Bounds on ground-state correlations in the ionic Hubbard model on the chain at n = 3/2

Spin-½ electrons move on an infinite one-dimensional lattice with sites A and B in each cell. Each cell's bonds, with the far end's cell offset in brackets, are A–B, B–A(1). Each site has two bonds.

  H = −Σ_bonds t T_ij + Σ_sites [U d_i + ε n_i],

with T_ij = Σ_σ (c†_iσ c_jσ + h.c.), n_i = n_i↑ + n_i↓ and d_i = n_i↑ n_i↓. Here t = 1 and U = 6; ε = −1 on A; ε = 1 on B. There are n = 3/2 electrons per site, or 3 per cell, and e is the ground-state energy per site. What can be proved about ⟨d(A0)⟩ and ⟨n(A0)⟩ and about other local means, in any ground state averaged over the translations and point symmetries of H? Sites are named by position, so B1 is site B of cell 1.

Bounds and proved ranges are rounded outwards (lower ends down, upper ends up). Percentages and ratios come from the printed numbers.

Averaging also over spin rotations changes none of the means bounded here. The state's expectation values (moments) have the given density, and obey four more kinds of constraint. Minimizing and maximizing a mean over all symmetric moments that do so is a semidefinite program, whose dual certifies the range.

Positivity: ⟨O†O⟩ ≥ 0 for every O on one bond, and for all linear combinations of the following. Operators are taken from windows: those of radius 0 to 5, counted in bonds, around the site B0 hold 1, 3, 5, 7, 9 and 11 sites. The largest supplies c_i; b_i. That of radius 2 supplies S_i; {n_i, n_i²}; c_i c_i; c†_i c_j; c_i c_j; ñ_i c_j; S_i c_j; c†_i c_j c_j; S_i S_j; c†_i c_j c_k; S_i c_l. Here a pair i, j is a bond; a triple i, j, k is any three connected sites; l is two bonds from i; ñ_i = n_i − 1; b_iσ = (2n_i,−σ − 1)c_iσ; S is the spin. Adjoints and all spin components are included. Positivity is also imposed for all O on the sites A0 B0 A1 and B0 A1 B1. These involve 635 moments and give e ≥ 2.1003.

Energy: a ground state lies below every trial state. Uncorrelated sites, filled at random so as to minimize just the on-site terms, have energy 2.5. A Hartree–Fock state in a doubled cell (local spins up to 0.40, hardly any net spin) gives e ≤ 2.1440. Matrix-product states of bond dimension 16, 40 and 100 give e ≤ 2.1173, 2.1170 and 2.1169. So the moments' energy is held below 2.1169.

Stationarity: ⟨[H, O]⟩ = 0 for every number-conserving O. A search among O of low degree gave 28 independent equations with no new moments, raising the bound to 2.1007. Examples follow. We write P_ij = c†_i↑ c†_i↓ c_j↓ c_j↑ + h.c., X_ij = Σ_σ (c†_iσ c_jσ + h.c.) n_i,−σ, Y_ij = Σ_σ (c†_iσ c_jσ + h.c.)(n_i,−σ − n_j,−σ)², S_ij = ½ c†_i σ c_j + h.c. (σ being the Pauli matrices) and R_kij = c†_k↑ c†_k↓ (c_i↓ c_j↑ + c_j↓ c_i↑) + h.c.
O = Σ_σ n_i,−σ c†_iσ c_jσ − h.c., with i = A1, j = B1, gives after merging equivalent terms
  4⟨d(A1)⟩ − ⟨n(A1) n(B1)⟩ + 4⟨S(A1)·S(B1)⟩ + 2⟨P(A1,B1)⟩ + ⟨X(A1,B1)⟩ − 3⟨X(B1,A1)⟩ + 3⟨Y(A1,B1)⟩ + ⟨X(A1,A2)⟩ − 0.5⟨n(A1) T(B0,B1)⟩ + 2⟨S(A1)·S(B0,B1)⟩ + ⟨R(A1,B0,B1)⟩ = 0.
From the best trial state's unrounded means these terms are about 3.1380, −2.0946, −0.1936, 0.0171, 0.5886, −1.7509, 0.3075, −0.2341, 0.3319, −0.2260 and 0.1161, which cancel to four decimals. Without stationarity, the moments found at the lowest and highest ⟨d(A0)⟩ make it −0.56 and 0.48.
O = Σ_σ c†_iσ c_jσ − h.c., with i = B1, j = A1, gives after merging equivalent terms
  −2⟨n(A1)⟩ + 2⟨n(B1)⟩ + 2⟨T(A1,B1)⟩ − 6⟨X(A1,B1)⟩ + 6⟨X(B1,A1)⟩ − ⟨T(A1,A2)⟩ + ⟨T(B0,B1)⟩ = 0.
From the best trial state's unrounded means these terms are about −3.56, 2.44, 1.28, −3.53, 3.50, 0.25 and −0.38, which cancel to two decimals. Without stationarity, the moments found at the lowest and highest ⟨d(A0)⟩ make it 0.54 and −0.49.
O = Σ_σ n_i,−σ c†_iσ c_jσ − h.c., with i = B1, j = A1, gives after merging equivalent terms
  4⟨d(B1)⟩ − ⟨n(A1) n(B1)⟩ + 4⟨S(A1)·S(B1)⟩ + 2⟨P(A1,B1)⟩ − 3⟨X(A1,B1)⟩ + 5⟨X(B1,A1)⟩ + 3⟨Y(A1,B1)⟩ + ⟨X(B0,B1)⟩ − 0.5⟨n(B1) T(A1,A2)⟩ + 2⟨S(B1)·S(A1,A2)⟩ + ⟨R(B1,A1,A2)⟩ = 0.
From the best trial state's unrounded means these terms are about 0.90836, −2.09463, −0.19356, 0.01706, −1.76589, 2.91820, 0.30747, −0.26986, 0.23308, −0.09322 and 0.03301, with sum 0.00002. Without stationarity, the moments found at the lowest and highest ⟨d(A0)⟩ make it 0.46 and −0.46.

Stability: the state is a ground state of H − μN for some chemical potential μ, so ⟨O†[H − μN, O]⟩ ≥ 0. This is imposed for linear combinations of one-site operators from the window of radius 2. Since μ is unknown, they have to conserve N. For Hermitian O it is the sum rule ⟨[O, [H, O]]⟩ ≥ 0:
  O = d(A0) gives 2⟨X(A0,B0)⟩ ≥ 0;
  O = n(A0) gives 2⟨T(A0,B0)⟩ ≥ 0.

The table has the proved ranges as constraints are added, and then as some are weakened again.
constraints | ⟨d(A0)⟩ | ⟨n(A0)⟩ | seconds
single bonds and energy | 0.402 to 0.951 | 1.402 to 1.951 | <0.1
positivity and energy | 0.683 to 0.844 | 1.678 to 1.841 | 3
+ stationarity | 0.737 to 0.797 | 1.732 to 1.793 | 4
+ stability | 0.737 to 0.797 | 1.732 to 1.793 | 4
all four, with the mean-field ceiling 2.1440 | 0.708 to 0.822 | 1.703 to 1.818 | 4
no energy ceiling | 0.251 to 0.882 | 1.163 to 1.869 | 3
no energy ceiling and no stability | 0.166 to 0.939 | 1.026 to 1.927 | 3
For ⟨d(A0)⟩, stationarity narrows the range by 63%. With no ceiling it is 11 times as wide, and there stability cuts 18% of the range. For ⟨n(A0)⟩, stationarity narrows the range by 63%. With no ceiling it is 12 times as wide, and there stability cuts 22% of the range.

With all constraints, the proved ranges are these, beside uncertified values.
mean | bonds apart | proved range | best trial state | mean field
⟨n(A0)⟩ | 0 | 1.732 to 1.793 | 1.780 | 1.818
⟨n(B0)⟩ | 0 | 1.207 to 1.268 | 1.220 | 1.182
⟨d(A0)⟩ | 0 | 0.737 to 0.797 | 0.785 | 0.826
⟨d(B0)⟩ | 0 | 0.212 to 0.281 | 0.227 | 0.188
⟨T(A0,B0)⟩ | 1 | 0.618 to 0.707 | 0.638 | 0.579
⟨T(B0,B1)⟩ | 2 | −0.595 to −0.281 | −0.378 | −0.205
⟨T(A0,A1)⟩ | 2 | −0.339 to −0.189 | −0.253 | −0.199
⟨S(A0)·S(B0)⟩ | 1 | −0.065 to −0.021 | −0.048 | −0.023
⟨S(B0)·S(B1)⟩ | 2 | −0.322 to −0.071 | −0.253 | −0.166
⟨S(A0)·S(A1)⟩ | 2 | −0.033 to 0.004 | −0.010 | −0.003
⟨S(A0)·S(B1)⟩ | 3 | −0.100 to 0.056 | −0.014 | −0.0003
⟨n(A0) n(B0)⟩ | 1 | 2.086 to 2.118 | 2.095 | 2.075
⟨n(B0) n(B1)⟩ | 2 | 1.435 to 1.595 | 1.477 | 1.392
⟨n(A0) n(A1)⟩ | 2 | 2.987 to 3.208 | 3.161 | 3.296
⟨P(A0,B0)⟩ | 1 | 0.0057 to 0.0141 | 0.0085 | 0.0098
⟨P(B0,B1)⟩ | 2 | −0.004 to 0.021 | 0.007 | 0.005

The sign of the spin correlation is antiferromagnetic for ⟨S(A0)·S(B0)⟩ and ⟨S(B0)·S(B1)⟩, and left open for ⟨S(A0)·S(A1)⟩ and ⟨S(A0)·S(B1)⟩. The ranges prove, for instance, ⟨n(A0)⟩ > ⟨n(B0)⟩, ⟨d(A0)⟩ > ⟨d(B0)⟩, ⟨S(A0)·S(A1)⟩ > ⟨S(B0)·S(B1)⟩ and ⟨n(A0) n(A1)⟩ > ⟨n(B0) n(B1)⟩. They exclude the mean-field value of 9 of these means. The energy itself is known to 4.2% of the 0.3831 gained over the uncorrelated sites: 2.1007 ≤ e ≤ 2.1169.